Casimir bounds for Fe₈ as a sulfide-bridged singly bridged double cubane

Sites 1, 2, 3, 6, 7, 8 are Fe²⁺ (s = 2); sites 4, 5 are Fe³⁺ (s = 5/2). H = Σ J Sᵢ·Sⱼ over 13 bonds (model values, cm⁻¹):
J = 300 on 4–5
J = 250 on 1–4, 2–4, 3–4, 5–6, 5–7, 5–8
J = 100 on 1–2, 1–3, 2–3, 6–7, 6–8, 7–8
Bound E₀, the lowest of its 562,500 energies, by splitting H into solvable pieces.

Bounds, including those in the coupled state's steps, are rounded outwards (lower ones down, upper ones up). Gaps, the slack and its shares come from the printed numbers.

If H is a sum of pieces, E₀ is at least the sum of their lowest eigenvalues. S(A) sums the spins on the sites A, so S(A)² = Σ s(s+1) + 2Σ Sᵢ·Sⱼ. Two such spins of sizes a and b, coupled to c (written a ⊗ b → c), have S(A)·S(B) = [c(c+1) − a(a+1) − b(b+1)]/2. Images are under the 72 symmetries generated by (2 3), (7 8), (6 7), (1 2) and (1 6)(2 7)(3 8)(4 5).

Minimizing each bond, E₀ ≥ −6×100×2×(2 + 1) − 6×250×2×(5/2 + 1) − 300×(5/2)×(5/2 + 1) = −16725. That would need S₄·S(1,2,3,5) = −3×7 − 8.75 = −29.75, below its minimum −23.75.

A star is a site with some of its neighbours. A linear program shares the couplings among stars:
  150 S₄·S(1,2,3,5) ≥ −150×(5/2)×(17/2 + 1) = −3562.5; likewise S₅·S(4,6,7,8)
  50 S₁·S(2,3,4) ≥ −50×2×(13/2 + 1) = −750; likewise S₂·S(1,3,4), S₃·S(1,2,4), S₆·S(5,7,8), S₇·S(5,6,8) and S₈·S(5,6,7)
  50 S₄·S(1,2,3) ≥ −50×(5/2)×(6 + 1) = −875; likewise S₅·S(6,7,8)
Pairs in several pieces get their full J: 2×50 = 100 on 1–2; 150 + 2×50 = 250 on 1–4; 2×150 = 300 on 4–5 (and pairs equivalent by symmetry). So E₀ ≥ −2×3562.5 − 6×750 − 2×875 = −13375. No weights do better: ⟨Sᵢ·Sⱼ⟩ = −55/12 on 1–2, 1–3, 2–3, 6–7, 6–8, 7–8; −35/6 on 1–4, 2–4, 3–4, 5–6, 5–7, 5–8; −6.25 on 4–5 obeys all such inequalities at this energy. But it makes S(1,2,3,4)² = 26.75 + 2×(−3×55/12 − 3×35/6) = −35.75, below its minimum 0.75.

Adding triangles and tetrahedra:
  150 S₄·S(1,2,3,5) ≥ −150×(5/2)×(17/2 + 1) = −3562.5; likewise S₅·S(4,6,7,8)
  50 S(1,2,3,4)² ≥ 50×(1/2)×(3/2) = 37.5; likewise S(5,6,7,8)²
Pairs in several pieces get their full J: 150 + 100 = 250 on 1–4; 2×150 = 300 on 4–5 (and pairs equivalent by symmetry). Subtract the squares' s(s+1) terms, 100×8.75 + 300×6 = 2675. So E₀ ≥ −2×3562.5 + 2×37.5 − 2675 = −9725. Bicliques such as S(1,2)·S(3,4) gain nothing.

S(A)², S(B)² and S(A)·S(B) commute, so mixed pieces are solvable too, bonded or not:
  150 S₄·S(1,2,3,5) + 22 S(1,2,3,5)² is least at 5/2 ⊗ 17/2 → 6: 150×(−23.75) + 22×80.75 = −1786 [2 images]
  100 S₄·S(1,2,3) + 19 S(1,2,3)² is least at 5/2 ⊗ 6 → 7/2: 100×(−17.5) + 19×42 = −952 [2 images]
  −44 S₄·S(6,7,8) + 9 S(6,7,8)² is least at 5/2 ⊗ 6 → 17/2: −44×15 + 9×42 = −282 [2 images]
Pairs in several pieces get their full J: 44 + 38 + 18 = 100 on 1–2; 150 + 100 = 250 on 1–4; 44 − 44 = 0 on 1–5; 2×150 = 300 on 4–5 (and pairs equivalent by symmetry). Subtract the squares' s(s+1) terms, 44×8.75 + 300×6 = 2185. So E₀ ≥ −2×1786 − 2×952 − 2×282 − 2185 = −8225.

Any state's mean energy bounds E₀ from above. A collinear state with 4, 6, 7, 8 down frustrates 1–2, 1–3, 2–3, 6–7, 6–8, 7–8 and gives −1875 − 6×1250 + 6×400 = −6975. In a coupled state Sᵢ acts as gᵢS(A) (projection theorem), with g = 1 at first. Joining A to B adds the energy K times the product S(A)·S(B), where K = Σ J gᵢgⱼ over the bonds between them:
  Align S(1,2,3,5) to 17/2: g = 4/17 for s = 2 and 5/17 for s = 5/2, inner bonds 3×100×4 = 1200.
  Align S(4,6,7,8) to 17/2: g = 4/17 for s = 2 and 5/17 for s = 5/2, inner bonds 3×100×4 = 1200.
  S(1,2,3,5) with S(4,6,7,8), 17/2 ⊗ 17/2 → 0: product (0 − 80.75 − 80.75)/2 = −80.75, K = 6×250×(4/17)×(5/17) + 300×(5/17)×(5/17) = 37500/289, energy < −10477.9.
So E₀ ≤ 2×1200 − 10477.9 = −8077.9, with S = 0.

method | certified E₀ | relative gap to −8117.3
13 bonds | ≥ −16725.0 | 106%
+ 46 stars | ≥ −13375.0 | 65%
+ 10 triangles and tetrahedra | ≥ −9725.0 | 20%
+ 6 bicliques | ≥ −9725.0 | 20%
6 pieces as above | ≥ −8225.0 | 1.3%
SDP, ⟨O†O⟩ ≥ 0 for O linear in the spins (5 moments, <0.1 s) | ≥ −9893.6 | 22%
SDP, O quadratic (37 moments, <0.1 s) | ≥ −8120.9 | 0.044%
collinear | ≤ −6975.0 | 14%
coupled | ≤ −8077.9 | 0.49%
matrix-product state (6 multiplets kept, S = 0, 0.7 s) | ≤ −8117.3 | 0

Uncertified ⟨Sᵢ·Sⱼ⟩, averaged over images, in the matrix-product state (coupled state in brackets): 4.00 (4.00) on 1–2, −5.70 (−5.59) on 1–4, −6.55 (−6.99) on 4–5. The last split's slack, −8117.3 + 8225 = 107.7, divides among its pieces by how far their means in that state (from unrounded correlations) exceed their minima:
piece | mean | minimum | share with images
100 S₄·S(1,2,3) + 19 S(1,2,3)² | −912.4 | −952 | 74%
150 S₄·S(1,2,3,5) + 22 S(1,2,3,5)² | −1776 | −1786 | 19%
−44 S₄·S(6,7,8) + 9 S(6,7,8)² | −277.8 | −282 | 8%
Rounding makes the shares total 101%.